Barta's bound for the Heisenberg model on an 18-site fragment of the honeycomb lattice

For 18 spins 1/2, H = Σ Sᵢ·Sⱼ over 19 bonds: 1–2, 1–3, 2–4, 3–7, 4–8, 5–6, 6–9, 7–8, 7–10, 9–10, 9–12, 10–13, 11–12, 13–14, 13–15, 14–16, 15–17, 16–18, 17–18. Bound the lowest energy E with total Sᶻ = 0, and the step from E to the lowest energy with Sᶻ = 1.

Bounds are rounded outwards (lower ones down, upper ones up) unless marked “about”. Errors and the step's range come from the printed bounds.

Rotating the sublattice {1,4,5,7,9,11,13,16,17} by π about z (Marshall) makes every exchange element −1/2, so E ≥ min Hψ/ψ for any ψ > 0 on the 48,620 configurations with 9 spins down. By Lieb–Mattis the ground state has spin (9 − 9)/2 = 0, so E is its energy. If a counts antiparallel bonds, ψ = 1 has Hψ/ψ = 4.75 − a. As a is at most 19 and averages 19×2×9×9/(18×17) = 171/17, −14.25 ≤ E ≤ −5.308.

Take ψ = tᵃ with t = 1.34. Exchanging an antiparallel bond's spins adds −½t^(the change in a) to the diagonal energy. The worst configuration at each a:
a | configurations | down spins of the worst | Hψ/ψ
19 | 2 | {1,4,5,7,9,11,13,16,17} | −4.75 − ½(2t⁻¹ + 8t⁻² + 6t⁻³ + 3t⁻⁴) ≥ −9.436
18 | 8 | {2,3,5,8,9,11,13,16,17} | −4.25 − ½(4t⁻¹ + 10t⁻² + 4t⁻³) ≥ −9.359
17 | 40 | {2,3,6,8,9,11,13,16,17} | −3.75 − ½(t + 1 + 4t⁻¹ + 9t⁻² + 2t⁻³) ≥ −9.335
16 | 192 | {1,4,6,7,10,11,13,16,17} | −3.25 − ½(t² + t + 6t⁻¹ + 8t⁻²) ≥ −9.285
15 | 598 | {1,4,5,7,10,11,13,16,17} | −2.75 − ½(t⁴ + 2t + 4t⁻¹ + 8t⁻²) ≥ −9.423
14 | 1748 | {1,4,6,7,9,10,11,16,17} | −2.25 − ½(t⁴ + 2t + 2 + 3t⁻¹ + 6t⁻²) ≥ −8.993
13 | 3652 | {2,3,5,7,10,11,13,16,17} | −1.75 − ½(t⁴ + t³ + 2t + 2 + 2t⁻¹ + 5t⁻²) ≥ −9.044
12 | 5996 | {2,3,6,7,9,10,11,16,17} | −1.25 − ½(t⁴ + t³ + 2t + 4 + t⁻¹ + 3t⁻²) ≥ −8.614
11 | 8230 | {1,3,4,6,9,12,14,16,17} | −0.75 − ½(t⁴ + 2t³ + 2t + 4 + 2t⁻²) ≥ −8.666
10 | 8632 | {1,3,4,6,11,13,14,15,16} | −0.25 − ½(t⁴ + t³ + 2t² + 2t + 2 + t⁻¹ + t⁻²) ≥ −7.853
9 | 7960 | {1,3,4,5,6,11,13,14,15} | 0.25 − ½(t⁴ + 2t³ + 2t² + t + 2 + t⁻²) ≥ −7.513
8 | 5888 | {3,5,6,7,8,11,13,14,15} | 0.75 − ½(t³ + 6t² + t) ≥ −6.510
7 | 3446 | {1,2,3,5,6,11,13,14,15} | 1.25 − ½(t⁴ + 2t³ + 3t² + t) ≥ −6.132
6 | 1604 | {1,2,4,5,6,9,10,13,14} | 1.75 − ½(t⁴ + 2t³ + 3t²) ≥ −4.962
5 | 456 | {1,3,5,6,9,11,12,14,16} | 2.25 − ½(t⁴ + 2t³ + 2t²) ≥ −3.564
4 | 132 | {1,2,3,5,6,7,9,10,12} | 2.75 − ½(t⁴ + t³ + t² + t) ≥ −1.633
3 | 36 | {1…6,9,11,12} | 3.25 − ½(t⁴ + t³ + t²) ≥ −0.463
So E ≥ −9.436. Raising t worsens the row a = 15, and lowering it a = 19. Numerically, those values of a hold 19% and 4.1% of the true state's weight.

For comparison, H is the sum of the stars of 1, 2 and 3 bonds around {1,4,5,7,9,11,13,16,17}, with the minima −(1 + 2)/4, −(2 + 2)/4 and −(3 + 2)/4, so E ≥ −2×0.75 − 4×1 − 3×1.25 = −9.25.

The eigenvector certifies −8.32650 ≤ E ≤ −8.32649. Barta's and Rayleigh's bounds, each optimized, with parameters counted after symmetry and errors relative to that upper end:
  tᵃ (1 parameter, 0.1 s): −9.425 (13%) and −7.738 (7.1%)
  a factor per bond (7 parameters, 0.2 s): −8.813 (5.8%) and −7.959 (4.4%)
  + pairs at distance 2 (17 parameters, 0.3 s): −8.722 (4.8%) and −8.110 (2.6%)
  + all pairs (36 parameters, 0.9 s): −8.505 (2.1%) and −8.3208 (0.068%)
Rayleigh's best t is about 1.687, and at its unrounded value Barta's bound is about −13.6.

With 8 spins down, such functions give [−8.22, −7.967]. So by them alone the singlet–triplet gap lies between −8.22 + 8.3208 = 0.1008 and −7.967 + 8.505 = 0.538. That sector's eigenvector certifies [−7.98292, −7.98291], and the two eigenvectors narrow the difference to [0.34357, 0.34359].